Entropy of a three-state model with exclusions up to second neighbours on the square lattice

Each site of the infinite square lattice is in one of the states a, b, c. Nearest neighbours may not form the pair cc, and diagonal neighbours may not form the pairs bc or cc, in either order. All allowed configurations have weight 1. Bound κ = lim Z^(1/N), where Z sums these weights on a rectangle of N sites with free boundaries. The entropy per site is ln κ.

Bounds are rounded outwards (lower ones down, upper ones up), and the gaps between them come from the printed numbers.

Let λₙ and μₙ be the growth factors of Z per row on an open strip and on a cylinder, with rows of n sites. Building Z column by column instead uses a matrix S that is symmetric, because the weights are mirror symmetric. Rayleigh's principle for S, with half of a strip as trial vector, gives κ^(n−m) ≥ λₙ/λₘ for odd m < n, and tr Sⁿ gives κⁿ ≤ μₙ for even n (Calkin–Wilf).

Each growth factor is the top eigenvalue of a transfer matrix T. Rows equivalent under spatial symmetry form one class, as do those joined by a slash, which continue alike. Entry (i, j) sums the weights of all rows of class j that can follow one of class i. Rows that are forbidden, or that nothing can follow, are left out.

Strip of 1, on a, b, c: T = [1 1 1; 1 1 1; 1 1 0] has the characteristic factor x² − 2x − 2, so λ₁ = 1 + √3 ≈ 2.7321.
Strip of 2, on aa, ab, ac/bc, bb: T = [1 2 4 1; 1 2 2 1; 1 1 0 0; 1 2 0 1] has the characteristic factor x³ − 4x² − 6x + 8, so λ₂ ≈ 4.8922. Closing it changes nothing, so μ₂ = λ₂.
Strip of 3, on aaa, aab/bab, aac/bac, aba, abb/bbb, abc/bbc/cac/cbc, aca/acb/bcb: T = [1 3 4 1 3 6 4; 1 3 4 1 3 6 0; 1 3 2 0 0 0 0; 1 3 0 1 3 0 4; 1 3 0 1 3 0 0; 1 3 0 0 0 0 0; 1 0 0 1 0 0 0] maps (39, 37, 17, 25, 23, 14, 6) to (420, 396, 184, 268, 244, 150, 64), so 244/23 ≤ λ₃ ≤ 184/17. Numerically, λ₃ ≈ 10.714.
Cylinder of 3, on aaa, aab, aac/abc/bbc, abb/bbb: T = [1 3 12 4; 1 3 4 4; 1 1 0 0; 1 3 0 4] has the characteristic factor x³ − 8x² − 16x + 80, so μ₃ ≈ 8.7847.
Strip of 4, on aaaa, aaab, aaac, aaba/abab, aabb/babb, aabc/baac/babc, aaca/aacb/acab/bacb, abac, abba/abbb/bbbb, abbc/bbac/bbbc, abca/abcb/acac/acbb/acbc/bbcb/bcac/bcbc, baab, caac/cabc/cbbc: T = [1 2 2 4 4 6 8 2 4 6 16 1 4; 1 2 2 4 4 6 4 2 4 6 8 1 4; 1 2 1 2 2 3 4 0 0 0 0 1 0; 1 2 1 4 4 3 4 1 4 3 8 1 0; 1 2 1 4 4 3 0 1 4 3 0 1 0; 1 2 1 2 2 3 0 0 0 0 0 1 0; 1 1 1 2 0 0 0 1 0 0 0 0 0; 1 2 0 2 2 0 4 0 0 0 0 1 0; 1 2 0 4 4 0 0 0 4 0 0 1 0; 1 2 0 2 2 0 0 0 0 0 0 1 0; 1 1 0 2 0 0 0 0 0 0 0 0 0; 1 2 2 4 4 6 0 2 4 6 0 1 4; 1 2 0 0 0 0 0 0 0 0 0 1 0] maps (58, 53, 23, 43, 38, 21, 11, 19, 31, 17, 9, 47, 10) to (1243, 1127, 503, 931, 815, 459, 239, 417, 659, 373, 197, 1011, 211), so 211/10 ≤ λ₄ ≤ 417/19. Numerically, λ₄ ≈ 21.539.
Cylinder of 4, on aaaa, aaab/abab, aaac/abac, aabb/abbb/bbbb, aabc/abbc/abcb/acac/acbc/bbbc/bcbc: T = [1 6 8 9 32; 1 6 4 9 16; 1 3 2 0 0; 1 6 0 9 0; 1 3 0 0 0] maps (44, 35, 9, 26, 8) to (816, 652, 167, 488, 149), so 816/44 ≤ μ₄ ≤ 488/26. Numerically, μ₄ ≈ 18.664.

Each eigenvalue lies between a Rayleigh quotient and the largest ratio (Tv)ᵢ/vᵢ of a positive vector (Collatz–Wielandt), and what follows uses those enclosures unrounded, or the exact values. The table takes the best m, and gives the least gap so far in ln κ over the entropy, Δ ≈ 0.727 per site.
n | m | κ ≥ | κ ≤ | gap/Δ | time
2 | 1 | 1.7906 | 2.2119 | 29% | <0.01 s
3 | 1 | 1.9802 | – | 15% | <0.01 s
4 | 3 | 2.0103 | 2.0786 | 4.6% | <0.01 s
5 | 3 | 2.0508 | – | 1.9% | <0.01 s
6 | 5 | 2.0584 | 2.0703 | 0.79% | <0.01 s
7 | 5 | 2.0660 | – | 0.29% | <0.01 s
8 | 7 | 2.0674 | 2.0695 | 0.14% | 0.06 s
9 | 7 | 2.06882 | – | 0.045% | 0.05 s
10 | 9 | 2.06904 | 2.06942 | 0.025% | 0.6 s
11 | 9 | 2.06930 | – | 0.0080% | 0.7 s
12 | 11 | 2.069342 | 2.069410 | 0.0045% | 9 s

Parity matters here: λ₃/λ₂ = 2.190 exceeds κ and μ₃^(1/3) = 2.0634 is below κ. The trial vector may also weight the states a, b, c along each side of the strip: (7, 6, 2) lifts √(λ₃/λ₁) from 1.9802 to 2.0668, and (4, 3, 1) lifts √(λ₅/λ₃) from 2.05089 to 2.06902.

Altogether 0.727230 ≤ ln κ ≤ 0.727264. With activities exp(∓0.02) for state a, μ₁₂ gives κ ≤ 2.047123 and κ ≤ 2.092152. By convexity, with κ ≥ 2.069342, its share ρ of the sites obeys 0.5397 ≤ ρ ≤ 0.5482.